The order of the levels of a Woods–Saxon model of the neutrons in ¹³⁶Xe

In the continuum in three dimensions, H = −21∇² + V(r), in MeV and fm, with V(r) = −44/(1 + e^(1.5(r − 6.5))). The spin–orbit term −0.7(ℓ·s)V′/r is added. The parameters are round model values. A level's label starts with its number of radial nodes plus one. In what order do the bound levels come, as 82 spin-½ particles fill them, and how short a proof does each step have?

Bounds are rounded outwards (lower ones down, upper ones up), and each staircase's heights away from the curve that it bounds, sometimes with an extra margin. Gaps between levels come from the printed numbers.

At a fixed energy ε, the reduced radial function obeys w″ = Qw, with Q = ℓ(ℓ + 1)/r² + (U − ε)/21 and U the whole potential. By Sturm's theorem its zeros count the sector's levels below ε, and raising Q can only remove zeros. So a staircase above Q can prove that one level is below ε, and a staircase below Q that the next is above. The table lists consecutive levels from a validated integration, leaving out the deepest, with the running number of states. It then gives the gap to the next level, between the middles of their intervals and relative to the lower one's binding energy, a separating ε, and the fewest steps found for the two staircases, with at most 60 each and round radii.

level | E between | states | gap | ε | steps
2p1/2 | −16.63 and −16.62 | 40 | 13% | −15.6 | 44 + 19
1g9/2 | −14.51 and −14.50 | 50 | 29% | −12 | 12 + 12
1g7/2 | −10.2541 and −10.2540 | 58 | 0.23% | – | none found
2d5/2 | −10.2305 and −10.2304 | 64 | 18% | −9.3 | 52 + 21
3s1/2 | −8.432 and −8.431 | 66 | 2.8% | – | none found
2d3/2 | −8.198 and −8.197 | 70 | 12% | – | none found
1h11/2 | −7.214 and −7.213 | 82 | 59% | −5 | 13 + 21
2f7/2 | −2.956 and −2.955 | 90 | 45% | – | none found
3p3/2 | −1.615 and −1.614 | 94 | 20% | – | none found
1h9/2 | −1.286 and −1.285 | 104 | – | – | –
In this model the 82 particles close the 1h11/2 shell, at least 4.25 below 2f7/2.

Two of these pairs of staircases are written out below. On a step of height ±k², let a be k times its length. Then y = w′/w becomes k(y + k tanh a)/(k + y tanh a) for +k², and k(y − k tan a)/(k + y tan a) for −k². w starts at zero, and the last step adds a zero if it's entered with y < −k. A wall is an infinitely high step, which starts w at zero or ends the count. Each row gives the radius where a step ends, its height (proved in interval arithmetic), a, the new y and the zeros so far. The proof itself uses unrounded a and y.

For 1g9/2 < −12, ℓ = 4 and ℓ·s = 2, and a staircase above Q must give at least one zero:
r | height | a | y | zeros
2.25 | wall | – | ∞ | 0
3.1 | 2.428 | 1.324 | 1.795 | 0
3.6 | 0.562 | 0.3748 | 1.111 | 0
4 | 0.031 | 0.07043 | 0.7781 | 0
4.4 | −0.25 | 0.2000 | 0.5145 | 0
4.8 | −0.444 | 0.2665 | 0.2746 | 0
5.7 | −0.56 | 0.6735 | −0.2495 | 0
6.1 | −0.408 | 0.2555 | −0.4636 | 0
6.5 | −0.172 | 0.1659 | −0.6558 | 0
6.9 | 0.104 | 0.1290 | −0.8312 | 0
7.6 | 0.502 | 0.4960 | −1.096 | 0
∞ | 0.766 | – | k ≈ 0.8752 | 1

For 1g7/2 > −12, ℓ = 4 and ℓ·s = −5/2, and a staircase below Q must give no zeros:
r | height | a | y | zeros
2.55 | 1.563 | 3.188 | 1.254 | 0
3.1 | 0.58 | 0.4189 | 0.9418 | 0
3.5 | 0.148 | 0.1539 | 0.7283 | 0
3.9 | −0.14 | 0.1497 | 0.5194 | 0
4.3 | −0.324 | 0.2277 | 0.3199 | 0
5.5 | −0.432 | 0.7887 | −0.2294 | 0
5.9 | −0.332 | 0.2305 | −0.4021 | 0
6.2 | −0.153 | 0.1173 | −0.5101 | 0
6.6 | 0.023 | 0.06066 | −0.6291 | 0
7.2 | 0.268 | 0.3106 | −0.7462 | 0
13 | 0.56 | 4.340 | 0.5909 | 0
∞ | 0.571 | – | k ≈ 0.7556 | 0

For 1h11/2 < −5, ℓ = 5 and ℓ·s = 5/2, and a staircase above Q must give at least one zero:
r | height | a | y | zeros
2.5 | wall | – | ∞ | 0
3.3 | 2.943 | 1.372 | 1.951 | 0
3.8 | 0.902 | 0.4749 | 1.242 | 0
4.2 | 0.232 | 0.1927 | 0.8948 | 0
4.5 | −0.131 | 0.1086 | 0.6738 | 0
4.8 | −0.331 | 0.1726 | 0.4763 | 0
5.1 | −0.48 | 0.2078 | 0.2883 | 0
5.9 | −0.579 | 0.6087 | −0.1915 | 0
6.3 | −0.423 | 0.2602 | −0.3956 | 0
6.6 | −0.249 | 0.1497 | −0.5348 | 0
7 | 0.007 | 0.03347 | −0.6767 | 0
7.5 | 0.28 | 0.2646 | −0.8066 | 0
∞ | 0.548 | – | k ≈ 0.7403 | 1

For 2f7/2 > −5, ℓ = 3 and ℓ·s = 3/2, and a staircase below Q must give at most one zero:
r | height | a | y | zeros
1.6 | 2.83 | 2.692 | 1.698 | 0
2 | 1.14 | 0.4271 | 1.297 | 0
2.3 | 0.41 | 0.1921 | 1.025 | 0
2.6 | −0.08 | 0.08485 | 0.7649 | 0
2.85 | −0.38 | 0.1541 | 0.5610 | 0
3.1 | −0.61 | 0.1953 | 0.3560 | 0
3.4 | −0.81 | 0.2700 | 0.09634 | 0
3.7 | −0.97 | 0.2955 | −0.1975 | 0
4.1 | −1.11 | 0.4214 | −0.7313 | 0
5.8 | −1.24 | 1.893 | 0.8776 | 1
6.1 | −1.07 | 0.3103 | 0.4291 | 1
6.3 | −0.92 | 0.1918 | 0.2234 | 1
6.5 | −0.8 | 0.1789 | 0.05903 | 1
6.7 | −0.66 | 0.1625 | −0.07327 | 1
6.9 | −0.51 | 0.1428 | −0.1786 | 1
7.1 | −0.37 | 0.1217 | −0.2624 | 1
7.4 | −0.23 | 0.1439 | −0.3604 | 1
7.7 | −0.05 | 0.06708 | −0.4211 | 1
8.4 | 0.09 | 0.2100 | −0.5059 | 1
19 | 0.27 | 5.508 | 0.5183 | 1
∞ | 0.23 | – | k ≈ 0.4796 | 1